CO¹³⁺ at a bond length of 0.8, 2pσ state: a lower bound for an excited state, by cutting at its nodes

An electron moves around two fixed nuclei on the z axis: A, of charge 8, at z = −0.4, and B, of charge 6, at z = 0.4. Its distances are a from A and b from B. In atomic units, without the constant Coulomb energy between A and B,
  H = −∇²/2 + V, with V = −8/a − 6/b.
Use the prolate spheroidal coordinates λ = 5(a + b)/4 and μ = 5(a − b)/4, and let p = λ² − μ², so that λ ≥ 1, −1 ≤ μ ≤ 1 and V = 5μ/p − 35λ/p. The eigenfunctions with angular momentum 0 about the axis can be taken to be a function of λ times a function of μ. E is the energy of the one with no nodes in λ and one node in μ, named here by its united-atom limit. Numerically, E ≈ −28.1371 (computed). The task is to prove E ≥ −28.17 without a basis set.

On functions of λ and μ, 0.32p(H + 28.17) acts as the sum of
  L = −(λ² − 1)∂²/∂λ² − 2λ∂/∂λ + 9.0144λ² − 11.2λ and
  M = −(1 − μ²)∂²/∂μ² + 2μ∂/∂μ + 1.6μ − 9.0144μ².
Let F be L's eigenvalue with no nodes, and G be M's with one node. If −28.17 is replaced by a higher energy, F + G falls, because p > 0, and it vanishes at E. So the claim is that F + G ≥ 0. Numerically F ≈ 2.89335 and G ≈ −2.88477, so the two lower bounds can afford to lose 0.00858 between them.

To bound an eigenvalue with n nodes, cut the range at any n points. Vanishing there is n conditions, so by the min–max principle the eigenvalue is at least the lowest of the pieces' own lowest eigenvalues, for functions that vanish at the cuts. Nothing is lost if the cuts are at the true nodes. By Barta's inequality, a piece's lowest eigenvalue is at least the infimum of w = Lφ/φ, or Mφ/φ, for any smooth φ that is positive inside it. Take φ to be exp(−S) times a factor that vanishes at the cuts, with separate coefficients in S on each piece. Each round works on one variable, and first tries moving its cuts, if any are free to move. If there are none, or that wins back too little of the loss, it adds a term instead. The terms to try are drawn at random from a short list, with some constants sized from the computed mean of λ. They are judged by the total over the pieces, since moving the cuts can share out a gain. Optimized values are only computed. The losses come from the printed numbers, as does the final percentage, which is rounded up.

λ needs no cut.
On λ ≥ 1, with φ = exp(−αλ),
  w = −α²(λ² − 1) + (2α − 11.2)λ + 9.0144λ².
The best choice is α ≈ 2.55, for which inf w ≈ 2.799.

First cut μ at the node of the united atom's spherical harmonic, μ = 0.
On −1 ≤ μ ≤ 0, with φ = −μ exp(−αμ),
  w = 2α(1 − μ²)/μ + 2 − α²(1 − μ²) + (1.6 − 2α)μ − 9.0144μ².
The best choice is α ≈ 0.000, for which inf w ≈ −8.6.
On 0 ≤ μ ≤ 1, with φ = μ exp(−αμ),
  w = 2α(1 − μ²)/μ + 2 − α²(1 − μ²) + (1.6 − 2α)μ − 9.0144μ².
The best choice is α ≈ 0.000, for which inf w ≈ −5.4.

Round 1. The bounds lose 0.094 on F and 5.7 on G, so work on G. The lowest piece is −1 ≤ μ ≤ 0. A piece's level rises as it shrinks, so adjust the cut numerically, towards equal bounds. Rounded, the new cut is at μ = −0.4, and inf w on the pieces is −6.3 and −6.9.

Round 2. The bounds lose 0.094 on F and 4.0 on G, so work on G. An attempt to move the cut gains little. The piece whose bound is furthest below its own computed level is −0.4 ≤ μ ≤ 1, where the best S is about 0.48μ, for which w is 1.5, 2.2, 1.3, −1.2 and −5.2 at μ = −0.3, 0, 0.3, 0.6 and 0.9. Try another term in S:
  term | inf w on each piece
  μ² | −4.42, −3.00
  ln(2 − μ) | −4.36, −3.46
  ln(2 + μ) | −4.57, −2.86
  μ³ | −4.55, −4.04
  μ⁴ | −4.67, −4.10
Keep μ², which has the highest total, so that S = αμ + βμ².

Round 3. The bounds lose 0.094 on F and 1.5 on G, so work on G. The lowest piece is −1 ≤ μ ≤ −0.4. A piece's level rises as it shrinks, so adjust the cut numerically, towards equal bounds. Rounded, the new cut is at μ = −0.57, and inf w on the pieces is −3.046 and −3.105.

Round 4. The bounds lose 0.094 on F and 0.22 on G, so work on G. An attempt to move the cut gains little. The piece whose bound is furthest below its own computed level is −0.57 ≤ μ ≤ 1, where the best S is about −0.067μ − 0.8μ², for which w is −2.50, −1.86, −2.01, −2.85 and −3.05 at μ = −0.5, −0.1, 0.2, 0.6 and 0.9. Try another term in S:
  term | inf w on each piece
  1/(2 + μ) | −3.013, −2.912
  1/(2 − μ) | −3.008, −2.945
  ln(2 + μ) | −3.011, −2.900
  ln(2 − μ) | −3.008, −2.930
  μ⁴ | −3.009, −2.936
Keep ln(2 + μ), which has the highest total, so that S = αμ + βμ² + γ ln(2 + μ).

Round 5. The bounds lose 0.094 on F and 0.13 on G, so work on G. The lowest piece is −1 ≤ μ ≤ −0.57. A piece's level rises as it shrinks, so adjust the cut numerically, towards equal bounds. Rounded, the new cut is at μ = −0.58, and inf w on the pieces is −2.8865 and −2.9023.

Round 6. The bounds lose 0.094 on F and 0.018 on G, so work on F. The best S is about 2.55λ, for which w is 2.914, 2.800, 3.392, 8.344 and 35.097 at λ = 1, 1.2, 1.7, 2.7 and 4.8. Try another term in S:
  term | inf w
  1/λ | 2.8733
  ln(2 + λ) | 2.8620
  λ³ | not tried, as it would send w to −∞ for large λ
  ln(1 + λ) | 2.8882
  1/(1 + λ) | 2.8875
Keep ln(1 + λ), so that S = αλ + β ln(1 + λ).

Round 7. The bounds lose 0.0052 on F and 0.018 on G, so work on G. An attempt to move the cut gains little. The piece whose bound is furthest below its own computed level is −0.58 ≤ μ ≤ 1, where the best S is about −6.7023μ + 0.3229μ² + 13.3 ln(2 + μ), for which w is 14.323, −2.313, −2.901, −2.897 and −2.902 at μ = −0.5, −0.2, 0.2, 0.6 and 0.9. Try another term in S:
  term | inf w on each piece
  μ³ | −2.8826, −2.8938
  1/(2 + μ) | −2.8827, −2.8894
  μ⁴ | −2.8827, −2.8958
Keep 1/(2 + μ), which has the highest total, so that S = αμ + βμ² + γ ln(2 + μ) + δ/(2 + μ).

Round 8. The bounds lose 0.0052 on F and 0.0046 on G, so work on F. The best S is about 3.00239λ − 0.924 ln(1 + λ), for which w is 2.8952, 2.8882, 2.9212, 3.1037 and 3.6792 at λ = 1, 1.2, 1.7, 2.7 and 4.8. Try another term in S:
  term | inf w
  λ³ | not tried, as it would send w to −∞ for large λ
  ln(2 + λ) | 2.89331
  λ² | not tried, as it would send w to −∞ for large λ
  1/(1 + λ) | 2.89335
  ln(λ) | 2.89283
Keep 1/(1 + λ), so that S = αλ + β ln(1 + λ) + γ/(1 + λ).

The bounds are now about 2.89335 and −2.88937, whose sum is safely positive. So it is enough to prove F ≥ 2.891 and G ≥ −2.891. On each piece, try subsets of the terms, and keep the fewest that leave room for rounding. Round their coefficients one at a time, optimizing the rest again. With these rounded coefficients, each piece's inequality is one for a polynomial on an interval, and is proved by Bernstein subdivision:
  λ ≥ 1: φ = exp(−S) with S = 2.989λ − 0.8 ln(1 + λ) + 0.2/(1 + λ) gives w ≥ 2.891
  −1 ≤ μ ≤ −0.58: φ = (−0.58 − μ) exp(−S) with S = 0.328μ − 1.077μ² − ln(2 + μ) gives w ≥ −2.891
  −0.58 ≤ μ ≤ 1: φ = (0.58 + μ) exp(−S) with S = −12.24μ + 0.75μ² + 34 ln(2 + μ) + 20/(2 + μ) gives w ≥ −2.891
Hence F + G ≥ 0, and E ≥ −28.17, which is within 0.12% of the computed E.